Cutting 6-phenylfulvene into fragments: lower bounds in the Hubbard model

The molecule is C₁₂H₁₀, with the SMILES C1=CC(=Cc2ccccc2)C=C1. Its 12 carbons, numbered in that order, have one π orbital each, and the 13 bonds are 1–2–…–10, 11–12, 1–12, 3–11 and 5–10. The Hamiltonian is H = −t Σ hᵢⱼ + U Σ nᵢ↑nᵢ↓, where hᵢⱼ = Σσ (c†ᵢσ cⱼσ + h.c.) hops along a bond. Here t = 1 and U = 3, so energies are in units of t.

We bound E₀, the lowest energy of this finite lattice model with 12 π electrons, using interacting pieces of at most six atoms.

Bounds are rounded outwards (lower ones down, upper ones up), unless marked “about”. Gaps and percentages come from the printed numbers.

From above, the best determinant found, which breaks spin symmetry with |n↑ − n↓| up to 0.69, gives −7.330 and a Lanczos vector of spin 0 over 853,776 determinants gives E₀ ≤ −8.808, with a hopping energy of −14.0. For a lower bound, put xᵢ = nᵢ − 1 and qᵢ = xᵢ²/2. Since Σxᵢ = 0, the on-site terms equal 3Σqᵢ, and any multiple μΣxᵢ can be subtracted. If H is cut into pieces, E₀ is at least the sum of their lowest eigenvalues, each taken over all electron numbers N and spins S (Anderson's bound).

Start with the pentagons and hexagons with linking pieces. A linking piece is a bond that those rings miss, with its neighbours if that makes at most six. Each term is shared equally among those of the four pieces that contain it. Here μ = 0. Like pieces share a row.

piece | how many | N, S | energy ≥
−(h₁₂ + h₁,₁₂ + h₁₁,₁₂) − (1/2)(h₂₃ + h₃,₁₁) + 3(q₁ + q₁₂) + (3/2)(q₂ + q₁₁) + q₃ | 1 | 5, 1/2 | −3.019
−(1/2)(h₂₃ + h₃₄ + h₃,₁₁ + h₄₅) + (3/2)(q₂ + q₄ + q₁₁) + q₃ + q₅ | 2 | 5, 1/2 | −1.539
−(1/2)(h₅₆ + h₅,₁₀) − (h₆₇ + h₇₈ + h₈₉ + h₉,₁₀) + q₅ + (3/2)(q₆ + q₁₀) + 3(q₇ + q₈ + q₉) | 1 | 6, 0 | −4.032

So E₀ ≥ −3.019 − 2×1.539 − 4.032 = −10.129. The pieces' ground states disagree: ⟨h₃₄⟩ is 0.72 in {2, 3, 4, 5, 11} but 1.59 in {3, 4, 5, 6, 10} (the symmetry-averaged trial state has 1.34), and ⟨q₆⟩ is 0.085 in {3, 4, 5, 6, 10} but 0.170 in {5, 6, 7, 8, 9, 10} (the trial state has 0.145). Moving a little of a term to the piece where it contributes the higher energy raises the sum.

The next table tunes the shares, then adds a free-electron piece that spans the whole graph (its minimum is −Σ|one-electron levels|), and then lets overlapping pieces trade terms Sᵢ·Sⱼ, xᵢxⱼ and longer hops that cancel in the sum. Each entry has its own tuned μ.

pieces | how many | atoms in each | equal | tuned | free piece | trades | gap/hopping energy | seconds
bonds | 13 | 2 | −18.525 | −18.514 | −13.607 | −13.607 | 34% | 0.6
stars (an atom and its neighbours) | 12 | 3–4 | −11.709 | −10.543 | −10.537 | −10.353 | 11% | 1.5
connected triples | 16 | 3 | −12.327 | −11.448 | −11.082 | −10.947 | 15% | 1.5
pentagons and hexagons with linking pieces | 4 | 5–6 | −10.126 | −9.330 | −9.330 | −9.169 | 2.6% | 4.3
connected sets of four | 21 | 4 | −12.259 | −10.239 | −10.235 | −9.556 | 5.3% | 5.1
bonds with all their neighbours | 13 | 4–5 | −11.551 | −10.106 | −10.100 | −9.361 | 4.0% | 4.4

For the pentagons and hexagons with linking pieces, the three steps remove 60%, 0% and 12% of the equal shares' gap. Without the free piece, the tuned bonds do worse than simply dropping U, which gives about −15.98.

Here is a whole certificate on the pentagons and hexagons with linking pieces, with the shares from the column “tuned” rounded. Here μ = −0.4. A piece's slack is its mean in the trial state less its bound.

piece | copies | N, S | energy ≥ | slack
−(h₁₂ + h₁,₁₂ + h₁₁,₁₂) − 0.65(h₂₃ + h₃,₁₁) + 3(q₁ + q₁₂) + 2.9(q₂ + q₁₁) − 0.1q₃ + 0.4(x₁ + x₂ + x₁₁ + x₁₂) + 0.15x₃ | 1 | 5, 1/2 | −2.922 | 0.038
−0.35(h₂₃ + h₃,₁₁) − 0.75h₃₄ − 0.1h₄₅ + 0.1(q₂ + q₁₁) + 3q₃ + 1.25q₄ + 0.1(x₃ + x₄) | 1 | 5, 1/2 | −1.067 | 0.149
−0.25h₃₄ − 0.9h₄₅ − 0.65(h₅₆ + h₅,₁₀) + 0.1q₃ + 1.75q₄ + 3.1q₅ + 0.35(q₆ + q₁₀) + 0.15x₃ + 0.3x₄ + 0.1(x₅ + x₆ + x₁₀) | 1 | 4, 0 | −1.843 | 0.253
−0.35(h₅₆ + h₅,₁₀) − (h₆₇ + h₇₈ + h₈₉ + h₉,₁₀) − 0.1q₅ + 2.65(q₆ + q₁₀) + 3(q₇ + q₈ + q₉) + 0.3(x₅ + x₆ + x₁₀) + 0.4(x₇ + x₈ + x₉) | 1 | 5, 1/2 | −3.534 | 0.117

So E₀ ≥ −2.922 − 1.067 − 1.843 − 3.534 = −9.366. The slacks add up to 0.557, which is this certificate's gap up to rounding, and 45% of that lies in the piece on {3, 4, 5, 6, 10}. The best entry in the table of all the cuts gives −9.169 ≤ E₀ ≤ −8.808.